The order of the low levels of He₄⁶⁺ (line with spacings R, 2R/3 and R, R = 1.25 bohr)

Two electrons move in the continuum around fixed nuclei: He(1), He(2), He(3) and He(4) lie on a line in that order, with spacings R, 2R/3 and R, where R = 1.25. In atomic units Ĥ = h₁ + h₂ + 1/r₁₂, with h = −∇²/2 − 2/r_He(1) − 2/r_He(2) − 2/r_He(3) − 2/r_He(4). Energies omit the nuclear repulsion, 4/0.8333 + 2·4/1.25 + 2·4/2.0833 + 4/3.3333 ≈ 16.240. The point group is D∞h, of whose rotations about the z axis only multiples of 45° are used to sort the states. Levels are numbered 1¹Σg⁺, 2¹Σg⁺, … in each sector. How much of their order can be proved?

Bounds are rounded outwards (lower ones down, upper ones up). Gaps come from the printed numbers.

The states of h below −2.22 are counted by the eigenvalues above 1 of its Birman–Schwinger kernel. Expanding that in 1540 Sturmians, with a bound on the rest, shows that eigenvalue number 16 is at most 0.954, so there are only 15: 4×σg + 3×σu + 2×πu + πg + δg. Gaussian orbitals |i⟩ approximate those, and 2×πu + 2×σu + πg + 2×σg + δg more allow for correlation. Bounds on their residuals prove h ≥ Σ eᵢ|i⟩⟨i| − 2.22(1 − P), where P projects on all 27. These are the main ones used below, with their radius about the centre of charge, their mean inverse distance from each kind of centre (which shows where they sit) and their e:

orbital | √⟨r²⟩ | ⟨1/r_He(1)⟩ | ⟨1/r_He(2)⟩ | e
1σg | 0.750 | 0.64 | 1.85 | −7.285
1σu | 1.34 | 0.97 | 1.14 | −5.692
2σg | 1.70 | 1.23 | 0.77 | −4.910
2σu | 1.62 | 1.01 | 1.15 | −3.960
1πu | 1.4 | 0.55 | 0.90 | −3.895
3σg | 1.8 | 0.51 | 0.73 | −3.115
1πg | 1.9 | 0.59 | 0.64 | −2.981

Without repulsion a configuration has its bare energy, the sum of its e. A state with an electron outside P is only known to lie above −7.285 − 2.22 = −9.505, a ceiling on every bound from these orbitals. Bazley's projection restores part of the repulsion: by Cauchy–Schwarz, 1/r₁₂ is at least the operator that is (Q r₁₂ Q)⁻¹ on a set Q of configurations and 0 elsewhere, so that replacement lowers every level. Here Q holds all 729 products, and the true Ĥ in the same space gives upper bounds (18 s). Each gap is relative to the level's distance below the one-electron ion at −7.284.

level | leading configuration (uncertified) | its bare energy | lower | upper | gap
1¹Σg⁺ | (1σg)² 96% | −7.285 − 7.285 = −14.570 | −13.362 | −13.283 | 1.3%
1³Σu⁺ | 1σg 1σu 98% | −7.285 − 5.692 = −12.977 | −12.289 | −12.275 | 0.28%
1¹Σu⁺ | 1σg 1σu 93% | −7.285 − 5.692 = −12.977 | −12.024 | −11.974 | 1.1%
1³Σg⁺ | 1σg 2σg 99% | −7.285 − 4.910 = −12.195 | −11.584 | −11.569 | 0.35%
2¹Σg⁺ | 1σg 2σg 93% | −7.285 − 4.910 = −12.195 | −11.481 | −11.428 | 1.3%
3¹Σg⁺ | (1σu)² 91% | −5.692 − 5.692 = −11.384 | −10.603 | −10.548 | 1.7%
2³Σu⁺ | 1σg 2σu 98% | −7.285 − 3.960 = −11.245 | −10.539 | −10.505 | 1.1%
1³Πu | 1σg 1πu 98% | −7.285 − 3.895 = −11.180 | −10.454 | −10.438 | 0.51%
1¹Πu | 1σg 1πu 96% | −7.285 − 3.895 = −11.180 | −10.339 | −10.301 | 1.3%
2¹Σu⁺ | 1σg 2σu 84% | −7.285 − 3.960 = −11.245 | −10.339 | −10.226 | 3.8%
3³Σu⁺ | 1σu 2σg 97% | −5.692 − 4.910 = −10.602 | −10.113 | −10.097 | 0.57%
2³Σg⁺ | 1σg 3σg 99% | −7.285 − 3.115 = −10.400 | −9.817 | −9.797 | 0.80%
4¹Σg⁺ | 1σg 3σg 95% | −7.285 − 3.115 = −10.400 | −9.773 | −9.733 | 1.6%
1³Πg | 1σg 1πg 98% | −7.285 − 2.981 = −10.266 | −9.701 | −9.677 | 1.0%
1¹Πg | 1σg 1πg 96% | −7.285 − 2.981 = −10.266 | −9.696 | −9.670 | 1.1%
3¹Σu⁺ | 1σu 2σg 86% | −5.692 − 4.910 = −10.602 | −9.673 | −9.560 | 5.0%

The same calculation puts every other level at −9.505 or above, so exactly 7·1 + 2·2 + 5·3 + 2·6 = 38 states lie lower, counting each level's spin and spatial degeneracy. The proved order is 1¹Σg⁺ < 1³Σu⁺ < 1¹Σu⁺ < 1³Σg⁺ < 2¹Σg⁺ < 3¹Σg⁺ < 2³Σu⁺ < 1³Πu < {1¹Πu, 2¹Σu⁺} < 3³Σu⁺ < 2³Σg⁺ < 4¹Σg⁺ < {1³Πg, 1¹Πg, 3¹Σu⁺}, with chains of overlapping enclosures in braces. Within braces, 1³Πg lies below 3¹Σu⁺. Repulsion puts 1³Πg below 3¹Σu⁺, although 1σg 1πg starts 0.336 above 1σu 2σg.

Separate Temple–Lehmann bounds with correlated Gaussians narrow 1¹Σg⁺ to [−13.2902230, −13.2902082], 1³Σu⁺ to [−12.2766793, −12.2766360], 1¹Σu⁺ to [−11.9802238, −11.9801658], 2¹Σg⁺ to [−11.435136, −11.435052] and 3¹Σg⁺ to [−10.55642, −10.55620].

Where one configuration makes up at least half of both a triplet and a singlet of the same symmetry, the best of these enclosures test Hund's rule. The means are those of the pure configuration in each spin:

configuration | levels | ⟨r₁₂⟩ | ⟨1/r₁₂⟩ | singlet − triplet | lower level
1σg 1σu | 1³Σu⁺, 1¹Σu⁺ | 1.60, 1.20 | 0.730, 1.15 | [0.2964122, 0.2965135] | triplet
1σg 2σg | 1³Σg⁺, 2¹Σg⁺ | 1.77, 1.70 | 0.639, 0.803 | [0.133864, 0.148948] | triplet
1σg 2σu | 2³Σu⁺, 2¹Σu⁺ | 1.64, 1.56 | 0.744, 1.04 | [0.166, 0.313] | triplet
1σg 1πu | 1³Πu, 1¹Πu | 1.52, 1.34 | 0.771, 0.964 | [0.099, 0.153] | triplet
1σu 2σg | 3³Σu⁺, 3¹Σu⁺ | 2.46, 1.34 | 0.514, 1.09 | [0.424, 0.553] | triplet
1σg 3σg | 2³Σg⁺, 4¹Σg⁺ | 1.86, 1.83 | 0.619, 0.709 | [0.024, 0.084] | triplet
1σg 1πg | 1³Πg, 1¹Πg | 1.91, 1.89 | 0.609, 0.646 | [−0.019, 0.031] | undecided